Which orbitals give the best lower bound from a few operators: 6 electrons in 5 orbitals of pyruvic acid

Pyruvic acid (C₃H₄O₃, SMILES CC(=O)C(=O)O, with its heavy atoms numbered from the left). Bond lengths in Å: C1–C2 1.50; C2–O3 1.20. We keep 6 electrons in 5 localized RHF/6-31G orbitals, and freeze the other 40. Filled in the mean field: 1 = sp(O3), 2 = σ(C1–C2), 3 = π(C2–O3). Empty: 4 = π*(C2–O3), 5 = σ*(C1–C2).

Let a_p and b_p remove an up and a down electron from orbital p, and E_pq = a_p†a_q + b_p†b_q. Then H = Σ h_pq E_pq + ½ Σ (pq|rs) (E_pq E_rs − δ_qr E_ps) is defined by these rounded integrals, with h_pq = h_qp and (pq|rs) = (qp|rs) = (rs|pq). Any others are set to zero. That can drop small repulsion integrals, apart from their mean field, which we add to h. With that and the rounding, this H is only a model of the active space. Energies are in millihartree.
h11 = −3355, h22 = −2766, h33 = −2916, h44 = −2492, h55 = −1778, h12 = 30, h15 = 15, h23 = 1, h25 = 259, h34 = 263, h35 = 6, h45 = −1
(11|11) = 883, (11|22) = 264, (11|33) = 576, (11|44) = 495, (11|55) = 277, (22|22) = 707, (22|33) = 361, (22|44) = 448, (22|55) = 636, (33|33) = 566, (33|44) = 530, (33|55) = 361, (44|44) = 566, (44|55) = 442, (55|55) = 624
(13|13) = 66, (14|14) = 53, (15|15) = 6, (23|23) = 14, (24|24) = 30, (25|25) = 152, (34|34) = 165, (35|35) = 10, (45|45) = 26
(11|12) = 5, (11|15) = −17, (11|25) = −45, (11|34) = −209, (11|35) = −2, (22|12) = −7, (22|15) = 9, (22|25) = −26, (22|34) = 102, (22|45) = −2, (33|12) = −3, (33|15) = −6, (33|25) = −76, (33|34) = −88, (33|35) = −2, (44|12) = −5, (44|15) = −4, (44|25) = −105, (44|34) = 2, (55|12) = −5, (55|15) = 6, (55|25) = −8, (55|34) = 89
(12|25) = 4, (12|34) = −3, (13|14) = −57, (14|23) = −4, (14|24) = −8, (14|35) = 4, (14|45) = 5, (15|34) = 7, (23|24) = 19, (23|35) = −10, (23|45) = −17, (24|35) = −15, (24|45) = −26, (25|34) = −35, (35|45) = 14

E₀ is the lowest energy of this finite-basis H for 6 electrons with total spin 0. ⟨H⟩ is linear in the moments γ_pq = ⟨E_pq⟩ and Γ(pq|rs) = ⟨E_pq E_rs⟩ − δ_qr γ_ps, the spin-free one- and two-electron reduced density matrices (RDMs). As H is real, we can take the state to be real, with γ_pq = γ_qp and Γ(pq|rs) = Γ(rs|pq) = Γ(qp|sr). Minimizing ⟨H⟩ over all values of the moments that meet a chosen set of necessary conditions is a semidefinite program, and gives a lower bound (the variational 2-RDM method, or bootstrap).

Our operators are the excitations E_pq, the triplet excitations M_pq = √6 b_p†a_q, the singlet pairs S_pq = b_q a_p + b_p a_q, the triplet pairs T_pq = √6 a_q a_p, the hole pairs S† and T†, and c_p = √2 a_p and c†. The square roots only clear fractions. Averaging a state over all directions of its spin leaves γ and Γ unchanged, so we always do so, for trial states too. Then γ and Γ determine the averages of our operators' products. Normal ordering gives
⟨S_pq†S_rs⟩ = Γ(pr|qs) + Γ(ps|qr)
For holes, add 2δ_pq w_rs + 2δ_rs w_pq − δ_ps w_rq − δ_rq w_ps to each Γ(pq|rs), where w = δ − γ.

The N-representability conditions that we impose are:
- Sum rules, two for the number of electrons and one for the total spin: Σ γ_pp = 6, Σ_r Γ(pq|rr) = 5γ_pq and Σ_r Γ(pr|rq) = −γ_pq.
- Box bounds: 0 ≤ γ_pp ≤ 2, 0 ≤ Γ(pp|qq) ≤ 4, and any other γ is within ±1 and Γ within ±2.
- ⟨A†A⟩ ≥ 0 for each single operator A above.
- The square O†O has ⟨O†O⟩ ≥ 0 for every real combination O of the operators in a chosen basis, so that their moment matrix ⟨A†B⟩ is positive semidefinite. It has a block for each type of operator, and the constant 1 counts as type E. Complete blocks give the P (S, T), Q (S†, T†) and G (E, M) conditions.

This H is small enough to diagonalize, so we do that first. To make a trial state, we take the main kets of the exact lowest state, and optimize and round their amplitudes. This trial state, which we don't normalize, gives an upper bound. In its kets, pq creates the singlet pair a_p†b_q† + a_q†b_p†, and pp creates a_p†b_p†.
ψ = 200|11 22 33⟩ − 37|11 22 44⟩ − 15|11 33 55⟩ + 6|11 22 34⟩ − 5|22 33 44⟩ − 4|11 23 45⟩ − 3|11 33 44⟩ + 3|11 44 55⟩ + |11 25 34⟩ − |12 33 44⟩
Its energy is U ≈ −11320.719, and its correlation energy, counted from its first ket, is 47. The orbitals hold 2.00, 1.99, 1.93, 0.07 and 0.01 electrons. By the gap we mean U minus the lower bound, and by a gain or loss a rise or fall of the lower bound. We also solve with complete blocks beforehand, and use that bound and E₀ to judge our progress and decide when to stop.

We start with these operators in the basis:
Complete blocks: E, M
The bound is then −11328.81.

A complete block is the same condition in any orbitals, but a few operators are not, and nor are the box bounds. We add up to 13 operators in these orbitals, and then start again in atom-centred orbitals that span the same space. To set that budget, we made a first run in each set of orbitals, not shown here. Each could go past 13 operators while its gap was still large, but had to stop once it had 25 or more. They added 12 and 13 respectively. We took the smallest number, but at least 13. At each step we look for single operators or small groups that would rule out the current minimizer, and shortlist them, mainly by cheap estimates that use ψ. We try each candidate by solving again, and keep the one that raises the bound most per operator. Those that we show or work through are picked afterwards: the winner, and a sample that favours large gains and violations. Choices are made before rounding, and ties or very near ties are broken arbitrarily. Gains, losses and computed bounds follow from the rounded gaps, so a very small gain or loss shows as zero. Moments, matrix entries, weights and other diagnostics are each rounded from unrounded values, so they can disagree in the last digits, or show as zero when small. Numbers are computed in floating point unless they are called proved. Proved bounds are rounded outwards, and the windows between them come from the printed numbers, as do percentages. By the minimizer we mean the optimal moments, taken near their analytic centre if they aren't unique.

The dual solution is a certificate: it writes ⟨H⟩ as the bound plus nonnegative terms, such as weighted squares. A term's slack is its value in ψ, so the slacks add up to the gap and show where the bound, or ψ, falls short. In a tight certificate, an operator's square can therefore have a large weight only if the operator nearly annihilates ψ. A certificate's split into squares isn't unique, so squares that we quote in different places can come from different splits. If a square averages to −v at the minimizer, forcing it up to zero should raise the bound by about kv²/2, where k is its stiffness. A new operator often gains more than that, since it allows other squares too. One extra solve gives the stiffness of every square: 1/k = gᵀ(∇²Φ)⁻¹g, where g is the gradient of that average with respect to the independent moments, and Φ = −μ Σ log det is the interior-point solver's barrier, summed over the blocks and scalar inequalities, at the central path's point with μ = gap/200.

Step 1. The gap is 8.09. We try 22 candidates, and show 8.
Slack in each block or other part of the certificate, leaving out any that rounds to zero: single operators 0.1, E 3.9, M 4.1.
Terms with most slack, taking at most one from each block: the square of E45 − 0.56 E24 − 0.34 E23 + 0.18 E13 + … with weight 145 has 2.0; the square of M24 − 0.67 M35 − 0.62 M45 − 0.54 M14 + … with weight 25 has 1.5.
(a) The minimizer has Γ(13|14) = 0.007 (0.001 in ψ; coefficient −114 in ⟨H⟩, counting every term with this moment) and γ44 = 0.081 (0.071 in ψ). For A = S11† and B = S34†,
⟨A†A⟩ = 4 − 4γ11 + 2Γ(11|11) = 0.004
⟨A†B⟩ = 2Γ(13|14) = 0.013, ⟨B†B⟩ = 2 − γ33 − γ44 + Γ(33|44) + Γ(34|43) = 0.005
So O = A − B has ⟨O†O⟩ = −0.017, against 0.0018 in ψ.
Adding S11† and S34† would give the enlarged matrix the lowest eigenvalue −0.0090, whose eigenvector's square has stiffness 4100, which suggests a gain of 0.17. They gain 0.19.
(b) The minimizer has Γ(35|45) = −0.0127 (0.000 in ψ; coefficient 28 in ⟨H⟩), Γ(33|44) = 0.013, Γ(34|43) = −0.003 and Γ(55|55) = 0.018. For O = S34 + 0.6 S55,
⟨O†O⟩ = [Γ(33|44) + Γ(34|43)] + 0.72Γ(55|55) + 2.4Γ(35|45) = 0.0100 + 0.0130 − 0.0305 = −0.0075, against 0.015 in ψ.
Adding S34 and S55 would give eigenvalue −0.0052 and stiffness 690, so we expect 0.01. They gain 0.01.
(c) The minimizer has Γ(13|13) = −0.014 (0.009 in ψ; coefficient 66 in ⟨H⟩) and Γ(35|35) = −0.13 (0.00 in ψ; coefficient 10 in ⟨H⟩). For A = S11†, B = S33†, C = S44† and D = S55†,
⟨A†A⟩ = 4 − 4γ11 + 2Γ(11|11) = 0.00
⟨A†B⟩ = 2Γ(13|13) = −0.028, ⟨B†B⟩ = 4 − 4γ33 + 2Γ(33|33) = 0.14
⟨A†C⟩ = 2Γ(14|14) = −0.17, ⟨B†C⟩ = 2Γ(34|34) = −0.75, ⟨C†C⟩ = 4 − 4γ44 + 2Γ(44|44) = 3.83
⟨A†D⟩ = 2Γ(15|15) = −0.17, ⟨B†D⟩ = 2Γ(35|35) = −0.27, ⟨C†D⟩ = 2Γ(45|45) = 0.00, ⟨D†D⟩ = 4 − 4γ55 + 2Γ(55|55) = 3.96
So O = A + B + 0.2C + 0.1D has ⟨O†O⟩ = −0.18, against 0.040 in ψ.
Adding S11†, S33†, S44† and S55† would give eigenvalue −0.086 and stiffness 740, so we expect 2.7. They gain 2.84.
Gains from other candidates: S22, S33, S44 and S55 → 1.61; S22, S34 and S55 → 0.20; S11†, S33† and S34† → 0.98; S11†, S33† and S44† → 2.00; T13†, T14†, T24† and T35† → 0.06.
We keep S11†, S33†, S44† and S55†. The new certificate has S55† in the square of S33† + 0.71 S11† + 0.21 S44† + 0.024 S55†, with weight 80, and its cross terms with S55† supply 7.7 of the coefficient 10 of Γ(35|35) in ⟨H⟩.

Step 2. The gap is 5.25. We try 22 candidates, and show 4.
Slack by part: single operators 0.1, E 2.9, M 2.1, S† 0.2.
(a) The minimizer has Γ(24|24) = −0.162 (−0.03 in ψ; coefficient 30 in ⟨H⟩), γ22 = 1.981, γ33 = 1.926, γ44 = 0.08, Γ(22|22) = 1.981, Γ(23|23) = 0.008, Γ(33|33) = 1.924, Γ(34|34) = −0.369 and Γ(44|44) = 0.07. For O = S33† + 0.9 S22† + 0.3 S44†,
⟨O†O⟩ = [4 − 4γ33 + 2Γ(33|33)] + 0.81[4 − 4γ22 + 2Γ(22|22)] + 0.09[4 − 4γ44 + 2Γ(44|44)] + 3.6Γ(23|23) + 1.2Γ(34|34) + 1.08Γ(24|24) = 0.144 + 0.031 + 0.344 + 0.029 − 0.443 − 0.175 = −0.070, against 0.058 in ψ.
Adding S22† would give eigenvalue −0.067 and stiffness 330, so we expect 0.74. It gains 1.90.
(b) The minimizer has Γ(35|45) = −0.024 (0.000 in ψ; coefficient 28 in ⟨H⟩), Γ(33|44) = 0.006, Γ(34|43) = 0.000 and Γ(55|55) = 0.018. For O = S34 + 0.7 S55,
⟨O†O⟩ = [Γ(33|44) + Γ(34|43)] + 0.98Γ(55|55) + 2.8Γ(35|45) = 0.006 + 0.018 − 0.067 = −0.043, against 0.018 in ψ.
Adding S34 and S55 would give eigenvalue −0.029 and stiffness 690, so we expect 0.29. They gain 0.19.
Gains from other candidates: S22, S34 and S55 → 0.31; S12† → 0.01.
We keep S22†, which puts a singlet pair into σ(C1–C2). To see why S22† and S55† go together, note that S22†|11 33 55⟩ = S55†|11 22 33⟩. These kets have amplitudes −15 and 200 in ψ, so they cancel in S22† + 0.075 S55†. Its square averages to 0.00092 in ψ, against 0.023 for S22† alone. The new certificate has S22† in the square of S22† + 0.09 S55† + 0.05 S33† + 0.04 S44† + …, with weight 145, and its cross terms with S22† supply 51 of the coefficient 152 of Γ(25|25) in ⟨H⟩.

Step 3. The gap is 3.35. We try 22 candidates, and show 8.
Terms with most slack: the square of E23 − 0.63 E13 − 0.53 E45 − 0.42 E54 + … with weight 65 has 0.8; the square of M34 − 0.95 M22 − 0.33 M12 + 0.31 M33 + … with weight 43 has 0.5; the square of S22† + 0.36 S11† + 0.31 S33† + 0.1 S44† + … with weight 110 has 0.31.
add | lowest eigenvector of the enlarged matrix | eigenvalue −v | eigenvector's square in ψ | k | kv²/2 | gain
S22, S34, S55 | 0.8 S55 + 0.6 S34 + 0.07 S22 | −0.010 | 0.0032 | 880 | 0.04 | 0.05
S33, S44, S55 | 0.8 S44 + 0.5 S55 + 0.2 S33 | −0.0071 | 0.014 | 630 | 0.02 | 0.02
S12† | 0.7 S33† − 0.7 S12† + 0.2 S22† + 0.2 S44† + … | −0.0029 | 0.0019 | 1600 | 0.01 | 0.02
S25† | 0.7 S33† + 0.7 S25† + 0.2 S11† + 0.1 S44† + … | −0.0037 | 0.0027 | 4700 | 0.03 | 0.04
S34† | 0.7 S34† + 0.6 S22† − 0.3 S11† + 0.05 S55† + … | −0.018 | 0.0017 | 860 | 0.14 | 0.18
T25, T34 | 0.9 T25 − 0.5 T34 | −0.0045 | 0.0022 | 8600 | 0.09 | 0.17
T12†, T34† | 0.9 T34† − 0.5 T12† | −0.0013 | 0.0018 | 4200 | <0.01 | 0.01
T25†, T34† | 0.8 T34† − 0.7 T25† | −0.0064 | 0.0012 | 7300 | 0.15 | 0.19
We keep S34†, which puts a singlet pair into π(C2–O3) and π*(C2–O3). Since S34† puts an electron into the nearly full π(C2–O3), it nearly annihilates ψ, and its square averages to only 0.0052 there. The new certificate has S34† in the square of S11† − 0.31 S34† − 0.25 S33† − 0.23 S22† + …, with weight 48, and its cross terms with S34† supply −60 of the coefficient −114 of Γ(13|14) in ⟨H⟩.

Step 4. The gap is 3.17. We try 22 candidates, and show 9.
add | eigenvector | −v | in ψ | k | kv²/2 | gain
S22, S34, S55 | 0.8 S55 + 0.6 S34 + 0.07 S22 | −0.0068 | 0.0029 | 1100 | 0.03 | 0.04
S25, S34 | 0.9 S25 − 0.4 S34 | −0.00076 | 0.0018 | 27000 | 0.01 | 0.02
S33, S44, S55 | 0.9 S44 + 0.5 S55 + 0.2 S33 | −0.0043 | 0.012 | 570 | 0.01 | 0.02
S12† | 0.7 S12† − 0.6 S33† − 0.3 S34† − 0.1 S44† + … | −0.0044 | 0.0017 | 2100 | 0.02 | 0.05
S15† | 0.7 S34† − 0.5 S11† + 0.5 S15† − 0.2 S22† + … | −0.00043 | 0.0010 | 40000 | <0.01 | 0.01
S25† | 0.7 S25† − 0.5 S34† + 0.4 S33† + 0.3 S11† + … | −0.0038 | 0.0014 | 4100 | 0.03 | 0.10
T25, T34 | 0.8 T25 − 0.6 T34 | −0.0059 | 0.0024 | 7600 | 0.13 | 0.19
T12†, T34† | 0.8 T34† − 0.6 T12† | −0.0013 | 0.0016 | 2400 | <0.01 | 0.01
T25†, T34† | 0.7 T34† − 0.7 T25† | −0.0078 | 0.0012 | 7000 | 0.21 | 0.20
We keep S25†, which puts a singlet pair into σ(C1–C2) and σ*(C1–C2). Since S25† puts an electron into the nearly full σ(C1–C2), it nearly annihilates ψ, and its square averages to only 0.0022 there. The new certificate has S25† in the square of S34† − 0.6 S25† + 0.47 S22† − 0.25 S33† + …, with weight 41, and its cross terms with S25† supply −47 of the coefficient −52 of Γ(22|25) in ⟨H⟩.

Step 5. The gap is 3.07. We try 22 candidates, and show 7.
Slack by part: single operators 0.34, E 1.58, M 0.74, S† 0.41.
(a) The minimizer has Γ(34|34) = −0.367 (−0.356 in ψ; coefficient 165 in ⟨H⟩) and Γ(14|24) = 0.015 (0.010 in ψ; coefficient −16 in ⟨H⟩). For A = S12†, B = S33† and C = S44†,
⟨A†A⟩ = 2 − γ11 − γ22 + Γ(11|22) + Γ(12|21) = 0.0008
⟨A†B⟩ = 2Γ(13|23) = −0.0021, ⟨B†B⟩ = 4 − 4γ33 + 2Γ(33|33) = 0.1420
⟨A†C⟩ = 2Γ(14|24) = 0.031, ⟨B†C⟩ = 2Γ(34|34) = −0.733, ⟨C†C⟩ = 4 − 4γ44 + 2Γ(44|44) = 3.84
So O = A − 0.8B − 0.16C has ⟨O†O⟩ = −0.0042, against 0.00019 in ψ.
Adding S12† would give eigenvalue −0.0043 and stiffness 2100, so we expect 0.02. It gains 0.04.
(b) The minimizer has Γ(35|35) = −0.044 (0.00 in ψ; coefficient 10 in ⟨H⟩), Γ(45|45) = −0.007 (0.002 in ψ; coefficient 26 in ⟨H⟩), Γ(22|22) = 1.98, Γ(23|23) = 0.01, Γ(24|24) = −0.06, Γ(25|25) = −0.17, Γ(33|33) = 1.92, Γ(34|34) = −0.367, Γ(44|44) = 0.073 and Γ(55|55) = 0.015. For O = S55 + 0.9 S44 + 0.2 S33 + 0.1 S22,
⟨O†O⟩ = 2Γ(55|55) + 1.62Γ(44|44) + 0.08Γ(33|33) + 0.02Γ(22|22) + 3.6Γ(45|45) + 0.8Γ(35|35) + 0.4Γ(25|25) + 0.72Γ(34|34) + 0.36Γ(24|24) + 0.08Γ(23|23) = 0.341 (diagonal) − 0.413 (cross terms) = −0.072, against 0.0073 in ψ.
Adding S22, S33, S44 and S55 would give eigenvalue −0.038 and stiffness 660, so we expect 0.48. They gain 0.54.
Gains from other candidates: S22, S34 and S55 → 0.03; S33, S44 and S55 → 0.16; T25 and T34 → 0.10; T12† and T34† → 0.01; T25† and T34† → 0.11.
We keep S22, S33, S44 and S55. Note that S55|11 33 55⟩ = S22|11 22 33⟩. These kets have amplitudes −15 and 200 in ψ, so they cancel in S55 + 0.075 S22. Its square averages to 0.00006 in ψ, against 0.022 for S55 alone. The new certificate has S22 in the square of S55 + 0.69 S44 + 0.13 S33 + 0.1 S22, with weight 16, and its cross terms with S22 supply 4.5 of the coefficient 30 of Γ(24|24) in ⟨H⟩.

Step 6. The gap is 2.532. We try 37 candidates, and show 8.
add | eigenvector | −v | in ψ | k | kv²/2 | gain
S11 | 0.7 S44 + 0.7 S55 + 0.1 S33 + 0.024 S11 + … | −0.0021 | 0.0014 | 21000 | 0.046 | 0.045
S12 | 0.8 S55 + 0.6 S44 + 0.1 S33 − 0.01 S12 + … | −0.00018 | 0.0018 | 35000 | 0.001 | 0.004
S34 | 0.8 S55 + 0.5 S44 + 0.5 S34 + 0.07 S22 + … | −0.00087 | 0.0020 | 3400 | 0.001 | 0.005
S12† | 0.7 S12† − 0.6 S33† − 0.1 S44† − 0.1 S11† + … | −0.0060 | 0.00024 | 2100 | 0.038 | 0.072
S13† | 0.7 S13† − 0.5 S22† − 0.3 S25† + 0.3 S34† + … | −0.00026 | 0.00045 | 2600 | <0.001 | 0.001
T25, T34 | 0.9 T25 − 0.5 T34 | −0.0025 | 0.0020 | 9100 | 0.028 | 0.062
T13†, T14† | 0.7 T13† − 0.7 T14† | −0.00015 | 0 | 140000 | 0.002 | 0.005
T25†, T34† | 0.7 T34† − 0.7 T25† | −0.0043 | 0.0012 | 6600 | 0.061 | 0.075
We keep S12†, which puts a singlet pair into sp(O3) and σ(C1–C2). The new certificate has S12† in the square of S11† − 0.44 S12† + 0.27 S33† + 0.09 S44† + …, with weight 63, and its cross terms with S12† supply −10 of the coefficient −16 of Γ(14|24) in ⟨H⟩.

With 12 operators added, the bound is −11323.179 and the gap is 2.460. We stop here, because little is left to gain in this way.

The sum-of-squares certificate for the conditions that we chose, rounded to rational numbers and verified in exact arithmetic, proves E₀ ≥ −11323.179. These are some of its main squares:
weight | operator | slack
416 | E25 − 0.11 E34 + 0.11 E55 − 0.1 + … | 0.16
236 | E55 + 0.99 E22 + 0.72 E34 − 2.14 + … | 0.21
123 | M44 + 0.59 M55 + 0.55 M22 + 0.55 M33 + … | 0.16
The sum E22 + E55 counts the electrons in σ(C1–C2) and σ*(C1–C2) together, and that number fluctuates much less than its parts: its variance is 0.00091 in ψ, against 0.024 for E55 alone.

With the trial state, we have proved −11323.179 ≤ E₀ ≤ −11320.718, a window of 2.461, or 5.2% of ψ's correlation energy. Our earlier diagonalization gave E₀ ≈ −11321.017, so the lower bound is off by 2.162 and the upper by 0.299.

Now take atom-centred orbitals. In terms of the first set of orbitals χ, they are:
1 = sp(O3) ≈ χ1
2 = sp(C1→C2) ≈ 0.69χ2 + 0.72χ5
3 = sp(C2→C1) ≈ 0.72χ2 − 0.69χ5
4 = p(C2) ≈ 0.60χ3 + 0.80χ4
5 = p(O3) ≈ 0.80χ3 − 0.60χ4
The integrals are rounded afresh, so E₀ may change a little:
h11 = −3353, h22 = −1992, h33 = −2552, h44 = −2390, h55 = −3017, h12 = −10, h13 = 35, h15 = 1, h23 = −480, h24 = −2, h25 = −1, h34 = 3, h35 = 1, h45 = −125
(11|11) = 884, (11|22) = 226, (11|33) = 315, (11|44) = 324, (11|55) = 747, (22|22) = 767, (22|33) = 499, (22|44) = 378, (22|55) = 247, (33|33) = 840, (33|44) = 636, (33|55) = 352, (44|44) = 644, (44|55) = 370, (55|55) = 808
(12|12) = 2, (13|13) = 4, (14|14) = 3, (15|15) = 116, (23|23) = 14, (24|24) = 2, (34|34) = 74, (35|35) = 2, (45|45) = 5
(11|12) = 6, (11|13) = 3, (11|23) = −9, (11|45) = −22, (22|12) = −7, (22|13) = −2, (22|23) = 17, (22|45) = −9, (33|12) = −5, (33|23) = 22, (33|34) = 2, (33|45) = −16, (44|12) = −5, (44|23) = 2, (44|45) = −9, (55|12) = 2, (55|23) = −8, (55|45) = −16
(12|13) = −2, (14|15) = −10, (14|34) = −7, (15|24) = 2, (15|34) = 7, (15|35) = −3, (24|34) = 3, (25|34) = 2, (34|35) = −6

As before, we first diagonalize H, solve with complete blocks, and make a trial state:
ψ = 50|11 23 45⟩ + 46|11 23 55⟩ + 44|11 33 55⟩ + 43|11 33 45⟩ + 41|11 22 45⟩ + 36|11 22 55⟩ + 22|11 23 44⟩ + 20|11 22 44⟩ + 18|11 33 44⟩ + 3|11 25 34⟩ − 2|11 44 55⟩ + 2|12 33 45⟩ + 2|12 33 55⟩ − 2|13 22 45⟩ − 2|13 22 55⟩ − 2|22 44 55⟩ − 2|23 44 55⟩ − 2|33 44 55⟩
Its energy is U ≈ −11319.402, and its correlation energy, counted from the determinant of its most occupied natural orbitals, is 47. The orbitals hold 2.00, 0.97, 1.04, 0.78 and 1.23 electrons, each rounded separately.

With the same starting basis, the bound is −11327.72.

Step 1. The gap is 8.32. We try 22 candidates, and show 8.
(a) The minimizer has Γ(34|34) = −0.083 (−0.01 in ψ; coefficient 74 in ⟨H⟩), Γ(33|33) = 0.443 (0.465 in ψ), Γ(22|33) = 0.596, Γ(23|32) = 0.592, Γ(23|33) = 0.513, Γ(24|34) = −0.024 and Γ(44|44) = 0.14. For O = S33 − 0.8 S23 + 0.4 S44,
⟨O†O⟩ = 2Γ(33|33) + 0.64[Γ(22|33) + Γ(23|32)] + 0.32Γ(44|44) − 3.2Γ(23|33) + 1.6Γ(34|34) − 1.28Γ(24|34) = 0.886 + 0.760 + 0.045 − 1.642 − 0.133 + 0.031 = −0.053, against 0.056 in ψ.
Adding S23, S33 and S44 would give eigenvalue −0.031 and stiffness 1400, so we expect 0.67. They gain 0.86.
(b) The minimizer has Γ(15|15) = −0.05 (−0.01 in ψ; coefficient 116 in ⟨H⟩). For A = S11† and B = S55†,
⟨A†A⟩ = 4 − 4γ11 + 2Γ(11|11) = 0.005
⟨A†B⟩ = 2Γ(15|15) = −0.096, ⟨B†B⟩ = 4 − 4γ55 + 2Γ(55|55) = 0.26
So O = A + 0.3B has ⟨O†O⟩ = −0.029, against 0.011 in ψ.
Adding S11† and S55† would give eigenvalue −0.027 and stiffness 2800, so we expect 1.0. They gain 2.06.
Gains from other candidates: S11†, S22† and S55† → 2.29; S11† and S44† → 0.38; S11†, S45† and S55† → 2.15; T13 and T23 → 0.08; T14†, T15† and T34† → 0.12; T14†, T15† and T35† → 0.15.
We keep S11† and S55†. Note that S11†|23 44 55⟩ = S55†|11 23 44⟩. These kets have amplitudes −2 and 22 in ψ, so they cancel in S11† + 0.091 S55†. Its square averages to 0.000025 in ψ, against 0.0025 for S11† alone. The new certificate has S55† in the square of S11† + 0.13 S55†, with weight 212, and its cross terms with S55† supply 107 of the coefficient 116 of Γ(15|15) in ⟨H⟩.

Step 2. The gap is 6.26. We try 22 candidates, and show 7.
Terms with most slack: the square of M24 − M42 + 0.81 M34 − 0.79 M35 + … with weight 12 has 1.6; the square of E43 + 0.77 E34 − 0.73 E42 + 0.57 E24 + … with weight 73 has 1.6.
The off-diagonal moments that lower the minimizer's energy most, relative to ψ, are Γ(34|34) = −0.08 (−0.01 in ψ; coefficient 74 in ⟨H⟩), Γ(15|15) = −0.017 (−0.013 in ψ; coefficient 116 in ⟨H⟩) and γ45 = 0.9017 (0.9000 in ψ; coefficient −250 in ⟨H⟩).
add | eigenvector | −v | in ψ | k | kv²/2 | gain
S22, S23, S44 | 0.8 S22 − 0.6 S23 + 0.3 S44 | −0.028 | 0.030 | 1600 | 0.63 | 0.79
S23, S33, S44 | 0.7 S33 − 0.6 S23 + 0.3 S44 | −0.028 | 0.029 | 1600 | 0.63 | 0.80
S12† | 0.8 S11† − 0.6 S12† + 0.1 S55† | −0.0024 | 0.0012 | 22000 | 0.06 | 0.20
S22†, S23† | 0.6 S22† + 0.5 S23† + 0.5 S11† + 0.3 S55† | −0.038 | 0.021 | 1100 | 0.79 | 1.45
S22†, S23†, S45† | 0.6 S55† + 0.5 S22† + 0.4 S23† + 0.3 S11† + … | −0.054 | 0.012 | 680 | 1.0 | 1.60
S22†, S45† | 0.7 S55† + 0.6 S11† + 0.3 S45† + 0.1 S22† | −0.026 | 0.018 | 1000 | 0.34 | 0.67
S44† | 0.7 S11† + 0.7 S55† − 0.3 S44† | −0.0058 | 0.0012 | 2000 | 0.03 | 0.05
We keep S22† and S23†. The operator S23† + S22† puts an electron into the bonding combination of sp(C2→C1) and sp(C1→C2), φ3 + φ2 (where φ_p is orbital p), which already holds 1.99 electrons. So its square averages to only 0.013 in ψ, against 1.1 for S23† alone. The new certificate has S23† in the square of S22† + 0.87 S23† + 0.16 S55† + …, with weight 73, and its cross terms with S23† supply −253 of the coefficient −960 of γ23 in ⟨H⟩.

Step 3. The gap is 4.81. We try 22 candidates, and show 7.
add | eigenvector | −v | in ψ | k | kv²/2 | gain
S22, S23, S44 | 0.8 S22 − 0.6 S23 + 0.3 S44 | −0.021 | 0.021 | 1400 | 0.31 | 0.45
S23, S33, S44 | 0.7 S33 − 0.6 S23 + 0.3 S44 | −0.018 | 0.020 | 1600 | 0.26 | 0.36
S33†, S44† | 0.6 S23† − 0.5 S55† + 0.5 S33† + 0.3 S44† + … | −0.034 | 0.0063 | 1600 | 0.92 | 1.12
S33†, S44†, S45† | 0.5 S44† + 0.5 S23† + 0.4 S33† + 0.4 S45† + … | −0.050 | 0.0084 | 740 | 0.93 | 1.20
S44† | 0.6 S55† − 0.6 S22† − 0.5 S23† − 0.3 S44† + … | −0.021 | 0.0059 | 2400 | 0.53 | 0.51
T13, T23 | T23 − 0.04 T13 | −0.0025 | 0.0025 | 59000 | 0.18 | 0.22
T15†, T25† | T15† + 0.04 T25† | −0.0020 | 0.00037 | 110000 | 0.22 | 0.23
We keep S33† and S44†. Note that S55†|11 23 44⟩ = S44†|11 23 55⟩. These kets have amplitudes 22 and 46 in ψ, so they cancel in S55† − 0.48 S44†. Its square averages to 0.0032 in ψ, against 0.26 for S55† alone. The new certificate has S44† in the square of S55† − 0.73 S33† − 0.69 S23† − 0.53 S44† + …, with weight 19, and its cross terms with S44† supply 30 of the coefficient 74 of Γ(34|34) in ⟨H⟩.

In tables, O combines the new operators, and perhaps some already in the basis, so that its square has a negative average at the minimizer.

Steps 4 to 6, showing only what we keep:
step | gap | add | O | ⟨O†O⟩ | in ψ | gain
4 | 3.69 | T15†, T25† | T15† + 0.04 T25† | −0.0019 | 0.00032 | 0.24
5 | 3.45 | S45† | S11† + 0.7 S44† + 0.6 S45† | −0.011 | 0.0021 | 0.14
6 | 3.31 | S23, S33, S44, S45 | S44 + 0.9 S33 − 0.7 S23 − 0.4 S45 | −0.047 | 0.019 | 0.35

With 13 operators added, the bound is −11322.358 and the gap is 2.956.

The sum-of-squares certificate for the conditions that we chose, rounded to rational numbers and verified in exact arithmetic, proves E₀ ≥ −11322.359. These are some of its main squares:
weight | operator | slack
504 | E22 + 0.38 E33 − 0.27 E23 − 1.45 + … | 0.28
313 | E33 − 0.44 E32 + 0.4 E23 − 1.29 + … | 0.20
106 | M33 + 0.73 M55 + 0.72 M22 − 0.5 M54 + … | 0.23

With the trial state, we have proved −11322.359 ≤ E₀ ≤ −11319.401, a window of 2.958, or 6.3% of ψ's correlation energy. Our earlier diagonalization gave E₀ ≈ −11319.973, so the lower bound is off by 2.386 and the upper by 0.572.

Each set of orbitals has its own trial state, and complete blocks would leave them gaps of 1.990 and 2.304. So to compare them, we give how far each gap is above that:
operators added, at most | localized orbitals | atom-centred orbitals
0 | 6.10 | 6.02
3 | 6.10 | 3.96
5 | 1.36 | 2.51
8 | 1.08 | 1.15
10 | 1.08 | 1.01
13 | 0.470 | 0.652
The search in localized orbitals stopped at 12 operators, so its column can't improve beyond that.